Sums of squares for a spin-½ chain with XXX, YYZ and Z terms

Each site n ∈ ℤ has a spin ½, with Pauli matrices Xₙ, Yₙ, Zₙ, and

H = Σₙ [−XₙXₙ₊₁Xₙ₊₂ − 0.5 YₙYₙ₊₁Zₙ₊₂ + Zₙ].

Bound the ground-state energy per site, e, by writing H as a constant plus squares.

Bounds are rounded outwards (lower ones down, upper ones up), but values after ≈ are rounded to the nearest. Gaps come from the printed numbers.

Term by term, e ≥ −2.5. Anticommuting terms do better: (−X₁X₂X₃ − 0.5Y₁Y₂Z₃ + Z₁)² = 2.25, so e ≥ −1.5.

A square A†A has a nonnegative mean, and a Pauli string's lies in [−1, 1]. Write ≃ for equality once summed over translates.
A = 9 + 3Z₂ + 3Z₃ − Z₁Z₂ − 6X₂X₃X₄ − 3Y₂Y₃Z₄ has A†A = 145 − 6Z₁ + 54Z₂ + 54Z₃ − 18Z₁Z₂ + 18Z₂Z₃ − 6Z₁Z₂Z₃ − 108X₂X₃X₄ − 54Y₂Y₃Z₄ ≃ 145 + 102Z₁ − 108X₁X₂X₃ − 54Y₁Y₂Z₃ − 6Z₁Z₂Z₃.
The summand of H is then ≃ (1/108) A†A − 145/108 + (1/18) Z₁ + (1/18) Z₁Z₂Z₃, so e ≥ −145/108 − 1/18 − 1/18 = −157/108 ≈ −1.4537.

A better choice:
B = Y₁Z₂ + 4iX₂Z₃ + 2Y₂Z₃ + 4X₁Y₃ − 2iY₁Y₃ has B†B = 41 + 16Z₁ + 16Z₂ − 32X₁X₂X₃ − 8Y₁Y₂X₃ − 8Y₁Y₂Z₃ ≃ 41 + 32Z₁ − 32X₁X₂X₃ − 8Y₁Y₂X₃ − 8Y₁Y₂Z₃.
C = 12 + 5Z₂ + 6Z₃ + 2Z₂Z₃ + Y₁Y₂Z₃ − 8X₂X₃X₄ − 3Y₂Y₃Z₄ has C†C = 283 + 144Z₂ + 164Z₃ + 12Y₁Y₂ + 108Z₂Z₃ + 24Y₁Y₂Z₃ − 192X₂X₃X₄ + 12X₂X₃Z₄ + 32Y₂Y₃X₄ − 72Y₂Y₃Z₄ − 16Y₁Z₂Y₃X₄ ≃ 283 + 308Z₁ + 12Y₁Y₂ + 108Z₁Z₂ − 192X₁X₂X₃ + 12X₁X₂Z₃ + 32Y₁Y₂X₃ − 48Y₁Y₂Z₃ − 16Y₁Z₂Y₃X₄.
D = 10 + 3Z₃ − 4Z₂Z₃ − 2Y₁Y₂Z₃ − Y₂Y₃Z₄ − 6X₃X₄X₅ − 3Y₃Y₄Z₅ has D†D = 175 − 24Z₂ + 60Z₃ − 12Y₁Y₂ − 80Z₂Z₃ − 40Y₁Y₂Z₃ − 8X₂X₃Z₄ − 20Y₂Y₃Z₄ − 120X₃X₄X₅ − 60Y₃Y₄Z₅ + 12Y₂Z₃Y₄X₅ ≃ 175 + 36Z₁ − 12Y₁Y₂ − 80Z₁Z₂ − 120X₁X₂X₃ − 8X₁X₂Z₃ − 120Y₁Y₂Z₃ + 12Y₁Z₂Y₃X₄.
The summand of H is then ≃ 0.0083 B†B + 0.00206 C†C + 0.00279 D†D − 1.41153 − 0.00052 Z₁ + 0.00876 Y₁Y₂ + 0.00072 Z₁Z₂ − 0.00408 X₁X₂X₃ − 0.0024 X₁X₂Z₃ + 0.00048 Y₁Y₂X₃ + 0.00008 Y₁Y₂Z₃ − 0.00052 Y₁Z₂Y₃X₄, so e ≥ −1.42909, after subtracting the sizes of the leftover strings.

Matrix-product states of bond dimension χ give e ≤ −1.266 (χ = 2), −1.280 (χ = 4) and −1.281 (χ = 8 to 32). From its unrounded means, the best has ⟨B†B⟩ = 3.4, ⟨C†C⟩ = 25.9 and ⟨D†D⟩ = 18.5. With their weights these contribute 0.028 + 0.053 + 0.052 = 0.133 to its excess of about 0.148 over −1.42909, and the leftover strings the rest. The best product state found has −1.172, which puts the correlation energy at about 0.109. Gaps to −1.281 below are fractions of that.

A semidefinite program finds the best squares built from all strings, of limited length, in a window of sites, with leftover terms of H bounded by their size:

most factors | most sites spanned | window | strings | e ≥ | gap | time
1 | 1 | 4 | 13 | −2.5 | 11× | 0.02 s
1 | 1 | 12 | 37 | −2.5 | 11× | 0.03 s
2 | 2 | 4 | 40 | −1.475 | 178% | 0.03 s
2 | 2 | 10 | 112 | −1.420 | 128% | 0.4 s
2 | 3 | 6 | 100 | −1.315 | 31% | 0.2 s
3 | 3 | 4 | 112 | −1.365 | 77% | 0.2 s
3 | 3 | 6 | 208 | −1.304 | 21% | 2 s
2 | 3 | 10 | 184 | −1.305 | 22% | 3 s

So −1.304 ≤ e ≤ −1.281. The lower bound comes from the row (3, 3, 6), by a separate certificate that is not printed. The row (2, 3, 6) falls from −1.315 to −1.322 when the squares may not use YₙXₙ₊₁ anywhere, −1.321 without XₙZₙ₊₁, −1.320 without XₙYₙ₊₂, −1.319 without XₙXₙ₊₁, −1.319 without ZₙXₙ₊₂, −1.319 without Xₙ, −1.319 without XₙYₙ₊₁ and −1.318 without ZₙXₙ₊₁. Other strings, which it uses no more than these, were not tested.

uncertified mean | best row's optimum | trial state
XₙXₙ₊₁Xₙ₊₂ | 0.587 | 0.566
YₙYₙ₊₁Zₙ₊₂ | 0.204 | 0.236
Zₙ | −0.615 | −0.598
YₙYₙ₊₁ | −0.220 | −0.256
ZₙZₙ₊₁ | 0.615 | 0.572
XₙXₙ₊₁Zₙ₊₂ | −0.209 | −0.295
YₙYₙ₊₁Xₙ₊₂ | −0.242 | −0.194
YₙZₙ₊₁Yₙ₊₂Xₙ₊₃ | 0.101 | 0.122